A moment bootstrap for the Kondo lattice model on the comb at n = 3/4

Spin-½ electrons move on an infinite one-dimensional lattice with sites A and B in each cell. Each site i also has a localized spin ½, labelled i′. Each cell's bonds, with the far end's cell offset in brackets, are of two types:
  α (backbone): A–A(1)
  β (teeth): A–B
Coordination numbers are 3 for A, and 1 for B.

  H = −Σ_bonds t T_ij + Σ_sites J_K S_i·S_i′,

with T_ij = Σ_σ (c†_iσ c_jσ + h.c.), n_i = n_i↑ + n_i↓ and S_i the spin at i. Here t = 1 and J_K = −8. There are n = 3/4 electrons per site, or 3/2 per cell, and e is the ground-state energy per site. Which families of operators raise the lower bound on e most?

Bounds on e are rounded outwards (lower ones down, upper ones up). Gaps and percentages come from the rounded bounds.

For any operators O_a, the matrix ⟨O_a† O_b⟩ is positive semidefinite. The expectation values (moments) of a ground state averaged over the symmetries of H obey this. So the least energy of all symmetric moments that do, and that have the given density, is a lower bound, which a sum of squares certifies. Sites are named by position, so B1 is site B of cell 1. The equations of motion
  [c↑(A1), H] = −[c↑(A0) + c↑(B1) + c↑(A2)] − 4(S(A1′)·σ c(A1))↑,
  [c↑(B0), H] = −c↑(A0) − 4(S(B0′)·σ c(B0))↑
suggest which O to try, with σ the Pauli matrices.

Positive density matrices on single bonds, kept throughout, give e ≥ −2.5818. At that optimum the amplitudes g = ⟨c†_i↑ c_j↑⟩ around the unprimed orbital of site A have Σg² = 2 × 0.400² + 0.311² ≈ 0.417, above Pauli's limit ⟨n↑⟩(1 − ⟨n↑⟩) = 0.465 × 0.535 ≈ 0.249. Operators are taken from windows: those of radius 0 to 4, counted in bonds, around the site B0 hold 1, 2, 4, 8 and 12 sites. Taking as O every c_i and c†_i in the largest window gives −2.4392. That optimum has Σg² = 2 × 0.2707² + 0.2507² ≈ 0.209. The orbital is empty, spin up, spin down or doubly occupied with probabilities 0.2132, 0.3742, 0.3742 and 0.0384, for which Cauchy–Schwarz allows 0.3742(√0.2132 + √0.0384)² ≈ 0.162, so no state has these moments. Adding b_iσ = (2n_i,−σ − 1)c_iσ and S_i′ c_i gives −2.2341. With windows of radius 0, 1, 2, 3 and 4 this bound is −2.5818, −2.5818, −2.2622, −2.2372 and −2.2341.

Upper bounds come from trial states. Uncorrelated sites, filled at random so as to minimize just the on-site terms, have energy −1.5. A Fermi sea among frozen local spins in a doubled cell (a net spin of 0.37 per site, densities that differ by up to 0.50 on equivalent sites) gives e ≤ −2.0282. Matrix-product states of bond dimension 16, 40 and 100 give e ≤ −2.1090, −2.1153 and −2.1164, the last with Sᶻ = 1/2 per cell. A gap is the distance from a lower bound to −2.1164, relative to the energy −1.5 + 2.1164 = 0.6164 gained over the uncorrelated sites.

Each round now tries every remaining family and keeps the best. One-site operators fill the window of radius 3, and the others that of radius 2, which has 3 bonds. Here a pair i, j is a bond; a triple i, j, k is any three connected sites; l is two bonds from i; ñ_i = n_i − 1. Adjoints and all spin components are included, and an index may be primed. A ground state also has ⟨[H, O]⟩ = 0, which is tried for number-conserving O of low degree whose equation needs no new moments. Each entry is the rise of the rounded lower bound, in percent of the distance 0.1177 from −2.2341 to the upper bound, and 0 stands for anything under 0.05.
family | new moments at first | round 1 | round 2 | round 3 | round 4 | round 5 | round 6
{n_i, n_i², S_i S_i′, S_i, c†_i c_j} | 148 | 0 | 0 | 0 | 0.2 | 0.1 | 0.5
{c_i c_i, c_i c_j} | 19 | 0 | 0 | 0 | 0 | 0 | 0
ñ_i c_j | 74 | 3.1 | 5.5 | 2.0 | 0.9 | 1.0 | kept
S_i c_j | 211 | 33.3 | kept | kept | kept | kept | kept
c†_i c_j c_j | 73 | 6.5 | 4.4 | 2.4 | 1.9 | kept | kept
ñ_i ñ_j | 4 | 0 | 0 | 0 | 0 | 0 | 0
S_i b_j | 211 | 14.2 | 9.8 | kept | kept | kept | kept
ñ_i b_j | 74 | 2.7 | 1.0 | 1.2 | 0.6 | 0.4 | 0.3
c_i c_j c_k | 28 | 0 | 0 | 0 | 0 | 0 | 0
c†_i c_l | 12 | 0 | 0 | 0 | 0 | 0 | 0
ñ_i c_l | 102 | 0 | 0 | 0 | 0 | 0 | 0.5
⟨[H, O]⟩ = 0 | 0 | 4.2 | 3.7 | 3.7 | kept | kept | kept
Once ñ_i c_j is in, the gain from ñ_i c_l grows from 0% to 0.5%.

In the ladder each row adds to those above it. The last columns are some uncertified means at one optimum. Sums and limits use their unrounded values.
added | moments | largest matrix | seconds for this solve alone | lower bound | gap | S_i·S_i′ on A | S_i·S_i′ on B | T_ij on α | T_ij on β | Σg² | its Cauchy–Schwarz limit
bonds only | 88 | 10 | <0.1 | −2.5818 | 76% | 0.158 | 0.132 | 1.600 | 1.245 | 0.417 | 0.227
c_i | 102 | 12 | <0.1 | −2.4392 | 52% | 0.187 | 0.162 | 1.083 | 1.003 | 0.209 | 0.162
{b_i, S_i′ c_i} | 201 | 36 | 0.1 | −2.2341 | 19% | 0.153 | 0.190 | 0.761 | 0.970 | 0.131 | 0.197
S_i c_j | 412 | 48 | 0.3 | −2.1949 | 13% | 0.153 | 0.185 | 0.733 | 0.952 | 0.124 | 0.203
S_i b_j | 631 | 60 | 0.7 | −2.1834 | 11% | 0.151 | 0.185 | 0.746 | 0.937 | 0.124 | 0.206
⟨[H, O]⟩ = 0 | 631 | 60 | 0.7 | −2.1790 | 10% | 0.145 | 0.187 | 0.753 | 0.946 | 0.127 | 0.208
c†_i c_j c_j | 718 | 66 | 0.9 | −2.1768 | 9.8% | 0.147 | 0.187 | 0.736 | 0.944 | 0.123 | 0.204
ñ_i c_j | 811 | 72 | 1 | −2.1756 | 9.6% | 0.147 | 0.187 | 0.737 | 0.941 | 0.123 | 0.205
ñ_i c_l | 944 | 78 | 0.8 | −2.1750 | 9.5% | 0.147 | 0.188 | 0.737 | 0.940 | 0.123 | 0.205
all the others at once | 1191 | 84 | 1 | −2.1738 | 9.3% | 0.146 | 0.187 | 0.736 | 0.943 | 0.123 | 0.205
A spin with three neighbours has Σ_j S_i·S_j ≥ −1.25. In the row 'bonds only', the unprimed orbital of site A holds a spin with probability 0.644, which allows −0.805, yet the sum is −0.835. The later rows respect this to 0.01 on that orbital.

From the bound −2.1750 after round 6, leaving out {b_i, S_i′ c_i} costs 0.1247; c_i costs 0.0700; S_i c_j costs 0.0363; S_i b_j costs 0.0054; ⟨[H, O]⟩ = 0 costs 0.0032; c†_i c_j c_j costs 0.0023; ñ_i c_j costs 0.0018; ñ_i c_l costs 0.0006.

The gap 0.0574 of the best bound splits among the terms of H by the difference of their uncertified means:
term | coefficient per site | mean in the bound | in the best trial state | part of the gap
S_i·S_i′ on A | −4 | 0.1464 | 0.1499 | −0.014
S_i·S_i′ on B | −4 | 0.1871 | 0.1806 | 0.026
T_ij on α bonds | −0.5 | 0.7362 | 0.6672 | 0.035
T_ij on β bonds | −0.5 | 0.9429 | 0.9220 | 0.010

Result: −2.1738 ≤ e ≤ −2.1164, a gap of 9.3%. The best mean-field energy found, −2.0282, is too high by 0.0882 to 0.1456.